Ising model on the tetragonal hyperhoneycomb net, with J₁, J₁′, J₂, J₂′, J₂″ and h

The infinite tetragonal hyperhoneycomb net has sites (0,1,−1), (0,0,0), (0,0,2), (1,0,3), repeated with periods (2,0,0), (0,2,0) and (1,1,6), with metric R² = 3x² + 3y² + z². Each site has a spin σ = ±1, and H = Σ J σᵢσⱼ − Σ h σᵢ, counting each pair once, with couplings labelled by symmetry class.

class | R² | example | pairs per site
1 | 4 | (0,1,−1) to (0,0,0), Δz = ±1 | 1
1′ | 4 | (0,0,0) to (0,0,2), Δz = ±2 | 1/2
2 | 12 | (0,0,0) to (1,0,3), Δz = ±3 | 2
2′ | 12 | (0,0,0) to (0,2,0), ends share 1 class-1 neighbour | 1
2″ | 12 | (0,0,0) to (2,0,0) | 1

Bound the ground-state energy per site, E₀, for (J₁, J₁′, J₂, J₂′, J₂″, h) = (4, −2, 1, 1, 1, 11), (−8, 5, 3, 3, 6, 8), (6, 6, 2, 3, −2, 12) and (10, 3, −3, −4, 7, 29).

With spatial averages M = ⟨σ⟩ and C = ⟨σᵢσⱼ⟩, the energy per site is E = J₁C₁ + (1/2)J₁′C₁′ + 2J₂C₂ + J₂′C₂′ + J₂″C₂″ − hM. An inequality that holds in every state of a small cluster can be averaged over all the cluster's symmetry images. That makes it a linear constraint on these moments in any configuration, periodic or not. Below, a, b, c, … are the values on a cluster's sites, in order, and brackets give the classes of their pairs. Each step adds a constraint that the last optimum violates, and minimizes E again. The steps were picked from a wider search, with the final certificate known.

For (4, −2, 1, 1, 1, 11), E = −11M + 4C₁ − C₁′ + 2C₂ + C₂′ + C₂″. Term by term, E ≥ −20 at the moments (M, C₁, C₁′, C₂, C₂′, C₂″) = (1, −1, 1, −1, −1, −1).
On the pair a (0,1,−1), b (0,0,0) [in class 1], L₁ = ⟨(1−a)(1−b)⟩ = 1 − 2M + C₁ ≥ 0. It was −2 at the last optimum; now linear programming gives E ≥ −12 at (1, 1, 1, −1, −1, −1).
On (0,0,0), (1,0,3) [in class 2], L₂ = ⟨(1−a)(1−b)⟩ = 1 − 2M + C₂ ≥ 0. It was −2; now E ≥ −9 at (0, −1, 1, −1, −1, −1).
On the equilateral triangle a (0,1,−3), b (0,0,0), c (0,2,0) [ab, ac in class 2; bc in 2′], ⟨(a+b+c)²⟩ = 3 + 4C₂ + 2C₂′ ≥ 1, as the sum is odd, so L₃ = 1 + 2C₂ + C₂′ ≥ 0. It was −2; now E ≥ −17/2 at (1/2, 0, 1, 0, −1, −1).
On (0,0,0), (2,0,0) [in class 2″], L₄ = ⟨(1−a)(1−b)⟩ = 1 − 2M + C₂″ ≥ 0. It was −1; now E ≥ −15/2 at (1/2, 0, 1, 0, −1, 0).
On (0,0,0), (0,2,0) [in class 2′], L₅ = ⟨(1−a)(1−b)⟩ = 1 − 2M + C₂′ ≥ 0. It was −1; now E ≥ −22/3 at (1/3, −1/3, 1, −1/3, −1/3, −1/3).
The certificate is E + 22/3 = 4L₁ + (1/3)L₂ + (5/6)L₃ + L₄ + (1/6)L₅ + (1 − C₁′), in which no term is negative. From above, a search of periodic cells suggests σ = −1 only where x − y ≡ 0 mod 3 (12-site cell). Per cell 8 of 12, 0 of 6, 16 of 24, 8 of 12 and 8 of 12 pairs are antiparallel, which matches the optimum, so E₀ = −22/3.
Relative to the ordering energy (a uniformly random configuration’s energy minus this one’s), 22/3, the gap went 173%, 64%, 23%, 16%, 2.3%, 0, and dropping one constraint reopens it to 64% (L₁), 9.1% (L₂), 23% (L₃), 9.1% (L₄) or 2.3% (L₅). For general couplings the multipliers are J₁ on L₁, (2J₂ + h − 2J₁ − 2J₂′ − 2J₂″)/3 on L₂, (2J₁ + 4J₂ + 2J₂′ + 2J₂″ − h)/6 on L₃, J₂″ on L₄, (4J₂′ + h − 2J₁ − 4J₂ − 2J₂″)/6 on L₅ and −J₁′/2 on (1 − C₁′). Varying h alone, the proof holds for 10 ≤ h ≤ 16. Above 16 the structure is beaten by σ = +1 everywhere, with moments (1, 1, 1, 1, 1, 1).

For (−8, 5, 3, 3, 6, 8), E = −8M − 8C₁ + (5/2)C₁′ + 6C₂ + 3C₂′ + 6C₂″. With L₁ to L₅, E ≥ −39/2 at (0, 1, −1, −1, 1, −1).
On (0,0,0), (2,0,0), (1,0,3) [ac, bc in 2; ab in 2″], (a+b+c)² ≥ 1 gives L₆ = 1 + 2C₂ + C₂″ ≥ 0. It was −2, but (0, 1, −1, 0, −1, −1) still reaches −39/2.
On (0,1,−1), (0,0,0), (0,2,0) [ab, ac in 1; bc in 2′], (b+c−a)² ≥ 1 gives L₇ = 1 − 2C₁ + C₂′ ≥ 0. It was −2; now E ≥ −85/6 at (1/3, 1, −1, −1/3, 1, −1/3).
On (0,0,0), (0,0,2) [in class 1′], L₈ = ⟨(1−a)(1−b)⟩ = 1 − 2M + C₁′ ≥ 0. It was −2/3; now E ≥ −27/2 at (0, 1, −1, 0, 1, −1).
On (0,1,−1), (0,0,0), (0,0,2) [ab in 1; bc in 1′; ac in 2], (b+c−a)² ≥ 1 gives L₉ = 1 − C₁ + C₁′ − C₂ ≥ 0. It was −1; now E ≥ −25/2 at (1/3, 1, −1/3, −1/3, 1, −1/3).
On a (0,0,0), b (2,0,0), c (0,2,0), d (1,0,3), e (1,2,3), add these lines, whose means follow the arrows:
  −(a + b + d + e) → −4M
  2ce + ad + bd → 4C₂
  −2ac → −2C₂′
  ab + de → 2C₂″
  be − ae → 0, in a further class 5, with R² = 24
Over 2⁵ states the least sum is −4, so L₁₀ = 2 − 2M + 2C₂ − C₂′ + C₂″ ≥ 0. It was −2/3; now E ≥ −49/4 at (1/4, 3/4, −1/2, −1/4, 1/2, −1/2).
The certificate is E + 49/4 = (19/8)L₄ + (13/4)L₆ + (27/8)L₇ + (5/4)L₈ + (5/4)L₉ + (3/8)L₁₀. Take σ = −1 only at (0,0,0), (0,2,2), (2,2,2), (1,2,3), (3,2,3), (1,0,5), with periods (1,1,6), (4,0,0), (0,4,0) (16-site cell). Per cell 2 of 16, 6 of 8, 20 of 32, 4 of 16 and 12 of 16 pairs are antiparallel, which matches the optimum, so E₀ = −49/4.
Relative to the ordering energy, 49/4, the gap went 59%, 59%, 16%, 10%, 2.0%, 0, and dropping one constraint reopens it to 14% (L₄), 27% (L₆), 39% (L₇), 4.8% (L₈), 10% (L₉) or 2.0% (L₁₀). The simpler choice of σ = −1 only where x + y + z ≡ 0 mod 4 (8-site cell) has moments (0, 0, −1, 0, −1, −1), so the certificate's nonzero term is L₁₀ = 2, and it lies (3/8)·2 = 3/4 above the lower bound.

For (6, 6, 2, 3, −2, 12), E = −12M + 6C₁ + 3C₁′ + 4C₂ + 3C₂′ − 2C₂″. With L₁ to L₁₀, E ≥ −14 at (0, −1, −1, 0, −1, 1).
On the sites of L₉, (a+b+c)² ≥ 1 gives L₁₁ = 1 + C₁ + C₁′ + C₂ ≥ 0. It was −1; now E ≥ −34/3 at (1/3, −1/3, −1/3, −1/3, −1/3, 1).
On the centred triangle a (0,−1,−1), b (0,1,−1), c (0,0,0), d (0,0,2) [ac, bc in 1; cd in 1′; ad, bd in 2; ab in 2′], ⟨(a+b+c+d−1)²⟩ = 5 − 8M + 4C₁ + 2C₁′ + 4C₂ + 2C₂′ ≥ 1, so L₁₂ = 2 − 4M + 2C₁ + C₁′ + 2C₂ + C₂′ ≥ 0. It was −4/3; now E ≥ −10 at (0, −1, −1, 1, −1, 1).
On the sites of L₇, (a+b+c)² ≥ 1 gives L₁₃ = 1 + 2C₁ + C₂′ ≥ 0. It was −2; now E ≥ −26/3 at (1/3, −1/3, −1/3, 1/3, −1/3, 1).
On a (0,1,−1), b (0,0,0), c (0,2,0), d (0,0,2), e (0,2,2) [ab, ac in 1; bd, ce in 1′; ad, ae in 2; bc in 2′; de in 2″; be, cd in a further class 3, with R² = 16], ⟨(a+b+2c−d+2e−2)²⟩ = 15 − 20M + 6C₁ + 6C₁′ + 2C₂ + 4C₂′ − 4C₂″ ≥ 1, so L₁₄ = 7 − 10M + 3C₁ + 3C₁′ + C₂ + 2C₂′ − 2C₂″ ≥ 0. It was −2/3; now E ≥ −42/5 at (1/3, −1/3, −1/15, 1/5, −1/3, 1).
On (0,0,0), (2,0,0), (0,0,2) [ac in 1′; ab in 2″; bc in 3], (a−b+c)² ≥ 1 gives 1 + C₁′ − C₂″ − C₃ ≥ 0. On a (0,1,−1), b (0,0,0), c (0,2,0), d (0,0,2) [ab, ac in 1; bd in 1′; ad in 2; bc in 2′; cd in 3], ⟨(a+b+c+d−1)²⟩ = 5 − 8M + 4C₁ + 2C₁′ + 2C₂ + 2C₂′ + 2C₃ ≥ 1, so 2 − 4M + 2C₁ + C₁′ + C₂ + C₂′ + C₃ ≥ 0. Adding these two cancels C₃ and leaves L₁₅ = 3 − 4M + 2C₁ + 2C₁′ + C₂ + C₂′ − C₂″ ≥ 0. It was −4/15; now E ≥ −74/9 at (1/3, −1/3, 1/9, 1/9, −1/3, 1).
The certificate is E + 74/9 = (8/9)L₁ + (4/9)L₅ + (5/3)L₁₂ + (2/9)L₁₃ + (2/3)L₁₅ + (4/3)(1 − C₂″). Take σ = −1 only at (0,1,−3), (0,3,−1), (0,0,0), (2,0,0), (4,0,0), (0,0,2), (0,2,2), (0,4,2), (3,0,3), (3,2,3), (−1,0,5), (1,0,5), with periods (3,3,6), (3,−3,6), (−3,3,6) (36-site cell). Per cell 24 of 36, 8 of 18, 32 of 72, 24 of 36 and 0 of 36 pairs are antiparallel, which matches the optimum, so E₀ = −74/9.
Relative to the ordering energy, 74/9, the gap went 70%, 38%, 22%, 5.4%, 2.2%, 0, and dropping one constraint reopens it to 9.5% (L₁), 2.2% (L₅), 14% (L₁₂), 5.4% (L₁₃) or 2.2% (L₁₅). For general couplings the multipliers are (3J₁ − 2J₁′ − 8J₂ − 6J₂′ + 3h)/9 on L₁, (12J₂′ + 3h − 6J₁ − 2J₁′ − 8J₂)/18 on L₅, (8J₂ − J₁′)/6 on L₁₂, (6J₁ − J₁′ − 4J₂ + 6J₂′ − 3h)/18 on L₁₃, (J₁′ − 2J₂)/3 on L₁₅ and (2J₂ − J₁′ − 3J₂″)/3 on (1 − C₂″). Varying J₂″ alone, the proof holds for J₂″ ≤ −2/3.

For (10, 3, −3, −4, 7, 29), E = −29M + 10C₁ + (3/2)C₁′ − 6C₂ − 4C₂′ + 7C₂″. With L₁ to L₁₅, E ≥ −57/2 at (0, −1, −1, 1, 1, −1).
On the sites of L₆, (a+b−c)² ≥ 1 gives L₁₆ = 1 − 2C₂ + C₂″ ≥ 0. It was −2; now E ≥ −221/10 at (1/5, −3/5, −3/5, 1/5, 1, −3/5).
On the rectangle a (0,0,0), b (2,0,0), c (0,0,2), d (2,0,2) [ac, bd in 1′; cd in 2′; ab in 2″; ad, bc in 3], ⟨(2a+b+2c−d−1)²⟩ = 11 − 8M + 6C₁′ − 4C₂′ + 4C₂″ ≥ 1, so L₁₇ = 5 − 4M + 3C₁′ − 2C₂′ + 2C₂″ ≥ 0. It was −4/5; now E ≥ −131/6 at (1/3, −1/3, −1/3, 1/3, 1, −1/3).
On (0,0,0), (0,2,0), (0,0,2) [ac in 1′; ab in 2′; bc in 3], (a−b+c)² ≥ 1 gives 1 + C₁′ − C₂′ − C₃ ≥ 0. On (0,0,0), (0,2,0), (2,0,2) [ab in 2′; ac in 3; bc in a further class 6, with R² = 28], (a−b+c)² ≥ 1 gives 1 − C₂′ + C₃ − C₆ ≥ 0. On the tetrahedron a (0,0,0), b (2,0,0), c (0,0,2), d (0,2,2) [ac in 1′; ab, cd in 2″; ad, bc in 3; bd in 6], ⟨(a+b+c+d−1)²⟩ = 5 − 8M + 2C₁′ + 4C₂″ + 4C₃ + 2C₆ ≥ 1, so 2 − 4M + C₁′ + 2C₂″ + 2C₃ + C₆ ≥ 0. Adding these three with weights 3, 1 and 1 cancels C₃ and C₆ and leaves 6 − 4M + 4C₁′ − 4C₂′ + 2C₂″ ≥ 0, or L₁₈ = 3 − 2M + 2C₁′ − 2C₂′ + C₂″ ≥ 0. It was −2/3; now E ≥ −43/2 at (1/2, 0, 0, 1/2, 1, 0).
The certificate is E + 43/2 = 10L₁ + (7/2)L₄ + (1/2)L₈ + 3L₁₆ + (1/2)L₁₈ + 3(1 − C₂′). Take σ = −1 only at (0,1,−1), (0,0,2), (2,0,2), (1,0,5), with periods (1,1,6), (4,0,0), (0,4,0) (16-site cell). Per cell 8 of 16, 4 of 8, 8 of 32, 0 of 16 and 8 of 16 pairs are antiparallel, which matches the optimum, so E₀ = −43/2.
Relative to the ordering energy, 43/2, the gap went 33%, 2.8%, 1.6%, 0, and dropping one constraint reopens it to 73% (L₁), 11% (L₄), 0.78% (L₈), 26% (L₁₆) or 1.6% (L₁₈). As C₂ = 1/2 + (1/4)L₄ − (1/2)L₈ − (1/2)L₁₆ + (1/4)L₁₈ − (1/2)(1 − C₂′), any configuration within ε of E₀ has 1/2 − ε ≤ C₂ ≤ 1/2 + (1/2)ε.

The searches whose results were kept took 1 s.